Lowest subband of a rectangular wire with 200 meV barriers

In this cross-section the outer rectangles reach to infinity. The inner column is 3 nm wide, and the inner row is 4 nm high.

 1   2   3
 4  [5]  6
 7   8   9

Brackets mark the well material, with V = 0 and effective mass m = 0.2. Elsewhere V = 200 meV and m = 0.22. Bound the lowest level E of −∇·c∇ + V in the plane, where c = (38.1/m) meV·nm². Where is the coarse lower bound's slack?

Bounds are rounded outwards (lower ones down, upper ones up). Gaps come from the printed bounds.

In meV and nm, c = 190.5 in the well and 173.2 outside. Motion along any one column or row costs at least that line's one-dimensional lowest level ε.

line | well widths | ε ≥
column 1, 4, 7 | no well | 200
column 2, 5, 8 | 4 nm | 50.1
column 3, 6, 9 | no well | 200
row 1, 2, 3 | no well | 200
row 4, 5, 6 | 3 nm | 70.4
row 7, 8, 9 | no well | 200

With ε as the potential along the other axis, and the smaller c throughout, the adiabatic bound is E ≥ 110.3 by columns and 111.4 by rows. Hard walls around a 3×4 nm rectangle give E ≤ 190.5×25π²/144 ≤ 326.5, too high to show binding.

Hersch's method gives each shared border its own number p, and adds p∫ψ² over that border to the energy on one side and −p∫ψ² on the other, which changes nothing in total. Each rectangle then separates into intervals with these Robin coefficients at their ends (c∂ψ/∂n + pψ = 0), and E is at least the lowest rectangle's level. The table gives each interval's two coefficients and its ground state, with rounded constants and coordinates measured within the rectangle, and adds up the exact levels, each rounded down.

rectangle | x ends: ground state | y ends: ground state | level ≥
1 | (open, −81.5): exp(0.471x) | (−89.1, open): exp(−0.514y) | 200 − 38.4 − 45.9 = 115.7
2 | (81.5, 81.5): cos(0.502x − 0.75) | (−148.8, open): exp(−0.859y) | 200 + 43.6 − 127.9 = 115.7
3 | (−81.5, open): exp(−0.471x) | (−89.1, open): exp(−0.514y) | 200 − 38.4 − 45.9 = 115.7
4 | (open, −142.3): exp(0.822x) | (89.1, 89.1): cos(0.435y − 0.87) | 200 − 117.0 + 32.7 = 115.7
5 | (142.3, 142.3): cos(0.597x − 0.90) | (148.8, 148.8): sin(0.500y + 0.57) | 67.9 + 47.7 = 115.6
6 | (−142.3, open): exp(−0.822x) | (89.1, 89.1): cos(0.435y − 0.87) | 200 − 117.0 + 32.7 = 115.7
7 | (open, −81.5): exp(0.471x) | (open, −89.1): exp(0.514y) | 200 − 38.4 − 45.9 = 115.7
8 | (81.5, 81.5): cos(0.502x − 0.75) | (open, −148.8): exp(0.859y) | 200 + 43.6 − 127.9 = 115.7
9 | (−81.5, open): exp(−0.471x) | (open, −89.1): exp(0.514y) | 200 − 38.4 − 45.9 = 115.7

Hence E ≥ 115.6, set by rectangle 5. Subdividing tightens this. Each row below uses the optimal p on its grid for the lower bound, and Rayleigh–Ritz with piecewise biquadratic functions for the upper one. Those end in exponential tails.

parts per inner side | per open side | numbers p | lower | upper | gap/upper | time
1 | 1 | 12 | 115.7 | 117.3 | 1.4% | 8 ms
2 | 2 | 60 | 115.90 | 116.46 | 0.48% | 20 ms
4 | 4 | 264 | 116.04 | 116.21 | 0.15% | 40 ms
8 | 8 | 1104 | 116.106 | 116.138 | 0.028% | 0.1 s
16 | 17 | 4900 | 116.1242 | 116.1311 | 0.0059% | 0.7 s

Against 116.1311, the adiabatic 111.4 is 4.1% too low, Hersch's 115.6 is 0.46% too low, and the hard-wall value is 2.81 times as high.

With undivided rectangles, the best p makes all 9 levels equal, and their Lagrange multipliers act as probabilities. On the best trial state the 9 inequalities have a total slack of 116.1311 − 115.7 ≈ 0.43. The shares, uncertified, are:

rectangle | multiplier | trial probability | slack
5 | 72.8% | 73.0% | 4.2%
4, 6 (each) | 7.4% | 7.6% | 10.6%
2, 8 (each) | 4.2% | 4.4% | 8.0%
1, 3, 7, 9 (each) | 1.0% | 0.8% | 14.6%
sum as rounded | 100.0% | 100.2% | 99.8%